Casimir inequalities for a spin-1 Heisenberg strip with three sites, three squares and six pentagons per cell

Each cell n ∈ ℤ has spins aₙ, bₙ and cₙ of length 1 (ħ = 1), and

H = Σₙ [3 (aₙ·bₙ + aₙ·cₙ + cₙ·aₙ₊₂) + 2 (aₙ·bₙ₊₁ + bₙ·aₙ₊₁ + cₙ·cₙ₊₁)].

Bound the ground-state energy per cell, e, in exact rationals by adding angular momenta.

Bounds are rounded outwards (lower ones down, upper ones up), but a fraction's decimal after ≈ is rounded to the nearest. The gap and percentages come from the printed bounds, and the one after “at most” is rounded up.

Averaged over n, let x = ⟨aₙ·bₙ⟩, y = ⟨aₙ·cₙ + cₙ·aₙ₊₂⟩/2, z = ⟨aₙ·bₙ₊₁ + bₙ·aₙ₊₁⟩/2 and u = ⟨cₙ·cₙ₊₁⟩, so that e = 3x + 6y + 4z + 2u. A block here is two groups of spins, with one coupling inside each and one between them. The pairs in a group of total length A add up to [A(A + 1) − Σs(s + 1)]/2, and groups of lengths A ≥ B have a scalar product in [−B(A + 1), AB]. A block's lowest level, averaged over its images under the lattice's symmetries, is a linear inequality on the means, and a linear program combines these.

Single bonds give x ≥ −2, y ≥ −2, z ≥ −2 and u ≥ −2, so e ≥ −6 − 12 − 8 − 4 = −30.

Blocks of three spins:
- b₁·(a₁ + a₂) ≥ −1×(2 + 1), so x + z ≥ −3 (the last optimum had −4).
- c₁·(a₁ + a₃) ≥ −1×(2 + 1), so y ≥ −3/2 (was −2).
- b₂·(a₁ + a₃) ≥ −1×(2 + 1), so z ≥ −3/2 (was −2).
- c₂·(c₁ + c₃) ≥ −1×(2 + 1), so u ≥ −3/2 (was −2).
Then e = 3(x + z) + 6y + z + 2u ≥ −9 − 9 − 3/2 − 3 = −45/2 = −22.5. An optimal point is x = −3/2, y = −3/2, z = −3/2, u = −3/2.

Blocks of four spins:
- a₃·(c₁ + b₃ + c₃) ≥ −1×(3 + 1), so x + 2y ≥ −4 (was −9/2).
- b₂·(a₁ + a₂ + a₃) ≥ −1×(3 + 1), so x + 2z ≥ −4 (was −9/2).
- a₂·(b₁ + c₂ + b₃) ≥ −1×(3 + 1), so y + 2z ≥ −4 (was −9/2).
- c₂·(c₁ + a₂ + c₃) ≥ −1×(3 + 1), so y + 2u ≥ −4 (was −9/2).
Then e = 2(x + 2y) + (x + 2z) + (y + 2z) + (y + 2u) ≥ −8 − 4 − 4 − 4 = −20. An optimal point is x = −4/3, y = −4/3, z = −4/3, u = −4/3.

Blocks of five spins:
- a₃·(c₁ + b₂ + b₃ + c₃) ≥ −1×(4 + 1), so x + 2y + z ≥ −5 (was −16/3).
- c₂·(c₁ + a₂ + c₃ + a₄) ≥ −1×(4 + 1), so y + u ≥ −5/2 (was −8/3).
Then e = 2(x + 2y + z) + (x + 2z) + 2(y + u) ≥ −10 − 4 − 5 = −19. An optimal point is x = −2, y = −1, z = −1, u = −3/2. Such blocks of six gain nothing in x, y, z and u alone.

Bring in the uncoupled p = ⟨bₙ·cₙ + cₙ·bₙ₊₂⟩/2, q = ⟨cₙ·bₙ₊₁⟩ and r = ⟨bₙ·bₙ₊₁⟩, which must cancel in the end:
- a₃·(c₁ + b₂ + b₃ + c₃ + b₄) ≥ −1×(5 + 1), so x + 2y + 2z ≥ −6.
- With b₁ + c₁ + b₂ of length 0, 1, 2 or 3, 3 a₁·(b₁ + c₁ + b₂) + b₁·c₁ + b₁·b₂ + c₁·b₂ is at least 0 − 3 = −3, −6 − 2 = −8, −9 + 0 = −9 or −12 + 3 = −9, so 3x + 3y + 3z + p + q + r ≥ −9.
- With c₁ + c₂ of length 0, 1 or 2, −b₂·(c₁ + c₂) + c₁·c₂ is at least 0 − 2 = −2, −1 − 1 = −2 or −2 + 1 = −1, so u − p − q ≥ −2.
- b₁·b₂ ≤ 1×1, so r ≤ 1.
Then e = (1/2)(x + 2y + z) + (x + 2y + 2z) + (1/2)(3x + 3y + 3z + p + q + r) + (3/2)(y + u) + (1/2)(u − p − q) − (1/2)r ≥ −5/2 − 6 − 9/2 − 15/4 − 1 − 1/2 = −73/4 = −18.25. An optimal point is x = −5/4, y = −11/8, z = −1, u = −9/8, p = 5/8, q = 1/4, r = 1.

All two-group blocks of up to six among nine consecutive spins (ordered a₁, b₁, c₁, a₂, …), with 18 unknowns, give e ≥ −619/38 ≈ −16.2895 from 15 inequalities, a separate certificate that is not printed. The uncoupled p, q and r were picked with hindsight, by trying subsets of the means in this program's certificate.

From above, take products of blocks in which two groups at full length are coupled to their least total spin. The projection theorem gives the moments, and a bond between blocks has their product. Periods of 1, 2 and 3 cells were searched.
- Single spins, repeated every cell: point a₁ up and b₁, c₁ down. Then x = −1, y = −1, z = −1 and u = 1, so e ≤ −11.
- Pairs: nothing lower was found.
- Up to four spins, repeated every three cells: couple b₁ + b₂ + c₂ (spin 3) with a₂ to total spin 2, pointing down, so that, for example, ⟨b₁·a₂⟩ = −4/3, ⟨bᶻ₁⟩ = −8/9 and ⟨aᶻ₂⟩ = 2/3; likewise c₁ + b₃ + c₃ with a₃, pointing down; point a₁ up. Then x = (−8/9 − 2×4/3)/3 = −32/27, y = (−2×8/9 − 3×4/3 − 16/27)/6 = −86/81, z = (−4/3 − 3×16/27 − 2×8/9)/6 = −22/27 and u = 64/81, so e ≤ −940/81 ≈ −11.6049.

Numerically, weighted clusters of 8 spins certify e ≥ −16.372 (0.2 s for the best cluster tried), and a matrix-product state of bond dimension 32 certifies e ≤ −14.833 (1 s). The gap between the rational bounds −619/38 (from all two-group blocks) and −940/81 is 4.68, about 32% of |e| ≈ 14.833. By the numerical bounds, the rational lower bound's own error is at most 32% of that gap.

The matrix-product state has x = −1.1062, y = −1.0002, z = −1.0021, u = −0.7527, p = 0.3780, q = 0.4757 and r = 0.9490 (uncertified). Its excess over −73/4, which includes its own error, is the sum of each inequality's slack times its multiplier:

inequality | slack | multiplier | product
x + 2y + z ≥ −5 | 0.8913 | 1/2 | 0.4457
x + 2y + 2z ≥ −6 | 0.8892 | 1 | 0.8892
3x + 3y + 3z + p + q + r ≥ −9 | 1.4772 | 1/2 | 0.7386
y + u ≥ −5/2 | 0.7471 | 3/2 | 1.1207
u − p − q ≥ −2 | 0.3936 | 1/2 | 0.1968
r ≤ 1 | 0.0510 | 1/2 | 0.0255

These products, from the rounded means, add up to 3.4165.

With coupling J on the z and u bonds, e = 3x + 6y + 2Jz + Ju. Leaving out the uncoupled pairs, the inequalities above give:

J | optimal x, y, z, u | e ≥
0 to 3 | −2, −1, −1, −3/2 | −12 − (7/2)J
3 to 12 | −1, −1, −3/2, −3/2 | −9 − (9/2)J